Cutting the dication of p-quaterphenyl into fragments: lower bounds in the Hubbard model

The neutral parent is C₂₄H₁₈, with the SMILES c1ccc(-c2ccc(-c3ccc(-c4ccccc4)cc3)cc2)cc1. Its 24 carbons, numbered in that order, have one π orbital each, and the 27 bonds are 1–2–…–18, 19–20, 21–22, 23–24, 1–24, 4–23, 5–22, 8–21, 9–20, 12–19 and 13–18. The Hamiltonian is H = −t Σ hᵢⱼ + U Σ nᵢ↑nᵢ↓, where hᵢⱼ = Σσ (c†ᵢσ cⱼσ + h.c.) hops along a bond. Here t = 1 and U = 12, so energies are in units of t.

We bound E₀, the lowest energy of this finite lattice model with 22 π electrons, using interacting pieces of at most six atoms.

Bounds are rounded outwards (lower ones down, upper ones up, after a tiny safety margin that can shift even round values). Gaps and percentages come from the printed numbers.

From above, the best determinant found, with Sᶻ = 1, gives −6.967 and a matrix-product state of bond dimension 300 gives E₀ ≤ −9.787, with a hopping energy of −14.7. For a lower bound, put xᵢ = nᵢ − 1 and qᵢ = xᵢ²/2. Since Σxᵢ = −2, the on-site terms equal 12Σqᵢ − 12, and any multiple μ(Σxᵢ + 2) can be subtracted. If H is cut into pieces, E₀ is at least the sum of their lowest eigenvalues, each taken over all electron numbers N and spins S (Anderson's bound).

Start with the bonds. Each term is shared equally among those of the 27 pieces that contain it. Here μ = −5.4, which leaves a constant of −1.2. Like pieces share a row.

piece | how many | N, S | energy ≥
−h₁₂ + 6(q₁ + q₂) + 2.7(x₁ + x₂) | 12 | 1, 1/2 | −0.701
−h₃₄ + 6q₃ + 4q₄ + 2.7x₃ + 1.8x₄ | 12 | 1, 1/2 | −0.752
−h₄₅ + 4(q₄ + q₅) + 1.8(x₄ + x₅) | 3 | 2, 0 | −0.829

So E₀ ≥ −1.2 − 12×0.701 − 12×0.752 − 3×0.829 = −21.123. The pieces' ground states disagree: ⟨q₄⟩ is 0.073 in {4, 5} but 0.262 in {4, 23} (the symmetry-averaged trial state has 0.091). Moving a little of a term to the piece where it contributes the higher energy raises the sum.

The next table tunes the shares, then adds a free-electron piece that spans the whole graph (its minimum is −Σ|one-electron levels|), and then lets overlapping pieces trade terms Sᵢ·Sⱼ, xᵢxⱼ and longer hops that cancel in the sum. Each entry has its own tuned μ. A linking piece is a bond that those rings miss, with its neighbours if that makes at most six.

pieces | how many | atoms in each | equal | tuned | free piece | trades | gap/hopping energy | seconds
bonds | 27 | 2 | −19.93 | −19.85 | −19.62 | −19.62 | 67% | 2.0
stars (an atom and its neighbours) | 24 | 3–4 | −13.74 | −12.49 | −12.49 | −12.46 | 18% | 3.0
connected triples | 36 | 3 | −14.67 | −13.70 | −13.70 | −13.68 | 26% | 3.9
hexagons with linking pieces | 7 | 6 | −11.96 | −10.77 | −10.77 | −10.69 | 6.1% | 21
connected sets of four | 54 | 4 | −14.00 | −11.95 | −11.95 | −11.86 | 14% | 9.8
bonds with all their neighbours | 27 | 4–6 | −13.14 | −11.62 | −11.62 | −11.46 | 11% | 24

For the hexagons with linking pieces, the three steps remove 55%, 0% and 4% of the equal shares' gap.

Here is a whole certificate on the hexagons with linking pieces, with the shares from the column “tuned” rounded. Here μ = −4.3, which leaves a constant of −3.4. Copies are images under the symmetries of H. A piece's slack is its mean in the symmetry-averaged trial state less its bound.

piece | copies | N, S | energy ≥ | slack
−(h₁₂ + h₁,₂₄ + h₂₃ + h₂₃,₂₄) − 0.6(h₃₄ + h₄,₂₃) + 12(q₁ + q₂ + q₂₄) + 9.9(q₃ + q₂₃) + 4.2q₄ + 4.3(x₁ + x₂ + x₂₄) + 3.6(x₃ + x₂₃) + 1.6x₄ | 2 | 5, 1/2 | −1.307 | 0.057
−0.4(h₃₄ + h₄,₂₃ + h₅₆ + h₅,₂₂) − h₄₅ + 2.1(q₃ + q₂₃) + 7.8q₄ + 7.7q₅ + 1.8(q₆ + q₂₂) + 0.7(x₃ + x₂₃) + 2.7x₄ + 2.8x₅ + 0.6(x₆ + x₂₂) | 2 | 5, 3/2 | −0.796 | 0.204
−0.6(h₅₆ + h₅,₂₂ + h₇₈ + h₈,₂₁) − (h₆₇ + h₂₁,₂₂) + 4.3(q₅ + q₈) + 10.2(q₆ + q₂₂) + 10.3(q₇ + q₂₁) + 1.5(x₅ + x₈) + 3.7(x₆ + x₂₂) + 3.8(x₇ + x₂₁) | 2 | 5, 1/2 | −1.202 | 0.146
−0.4(h₇₈ + h₈,₂₁ + h₉,₁₀ + h₉,₂₀) − h₈₉ + 1.7(q₇ + q₁₀ + q₂₀ + q₂₁) + 7.7(q₈ + q₉) + 0.5(x₇ + x₁₀ + x₂₀ + x₂₁) + 2.8(x₈ + x₉) | 1 | 5, 3/2 | −0.826 | 0.235

So E₀ ≥ −3.4 − 2×1.307 − 2×0.796 − 2×1.202 − 0.826 = −10.836. The slacks of all copies add up to 1.049, which is this certificate's gap, and 39% of that lies in the piece on {3, 4, 5, 6, 22, 23} and its image. The best entry in the table of all the cuts gives −10.69 ≤ E₀ ≤ −9.787.